Onsager's bound for 150 ions in a round harmonic trap

150 classical point ions move in three dimensions, each of charge q = 1. A pair at distance r has the energy qq′/r, and the trap gives each particle ρ²/2, where ρ is its distance from the centre. Enclose the lowest energy E₀.

Bounds are rounded outwards (lower ones down, upper ones up). Gaps come from the printed bounds.

Onsager's idea is to smear each charge over a ball of radius a. By Newton's theorem that can only lower the repulsions, and it adds the self-energy 3q²/(5a). The result is a charged fluid, whose energy is convex in its density, so it can't lie below the fluid's equilibrium.

The fluid. A layer that encloses the charge y balances at ρ³ = y, and adds (3/2)(y²)^(1/3) per unit charge, whose integral is 0.9(y⁵)^(1/3). Here y runs from 0 to 150, so ρ runs from 0 to 5.3133 and the energy is 3811.196.

Smearing also raises a particle's trap energy by (3/10)qa². The two costs are least at a³ = q, when the ball has the fluid's density, and then total 0.9q²/a. So a = 1, and with the unrounded a each particle costs 0.9. Subtracting 135.000 gives E₀ ≥ 3676.19.

The best of 92 numerical descents gives 3676.19 ≤ E₀ ≤ 3678.02. Its particles lie at these ρ:
fluid | crystal | 2a | median distance to the nearest particle
0.00–5.31 | 12 at 1.59–1.64, 42 at 2.99–3.31, 96 at 4.49–4.69 | 2.00 | 1.65

Overlapping balls account for 18.5% of the gap (uncertified, from unrounded values): 610 pairs within 2.00, the closest at 1.51. The rest is the smeared crystal's energy above the fluid's. Relative to the correlation energy, 133.2, by which the crystal undercuts the 3811.196 of the fluid, the gap is 1.4%. Other shapes, each at its best size, do no better:
smearing | lower bound | gap
hollow spheres | 3669.45 | 6.4%
Gaussian clouds | 3671.61 | 4.8%

By the virial theorem the trap holds a third of E₀, so in any ground state its energy is between 1225.39 and 1226.01, and the root-mean-square ρ between 4.0420 and 4.0432.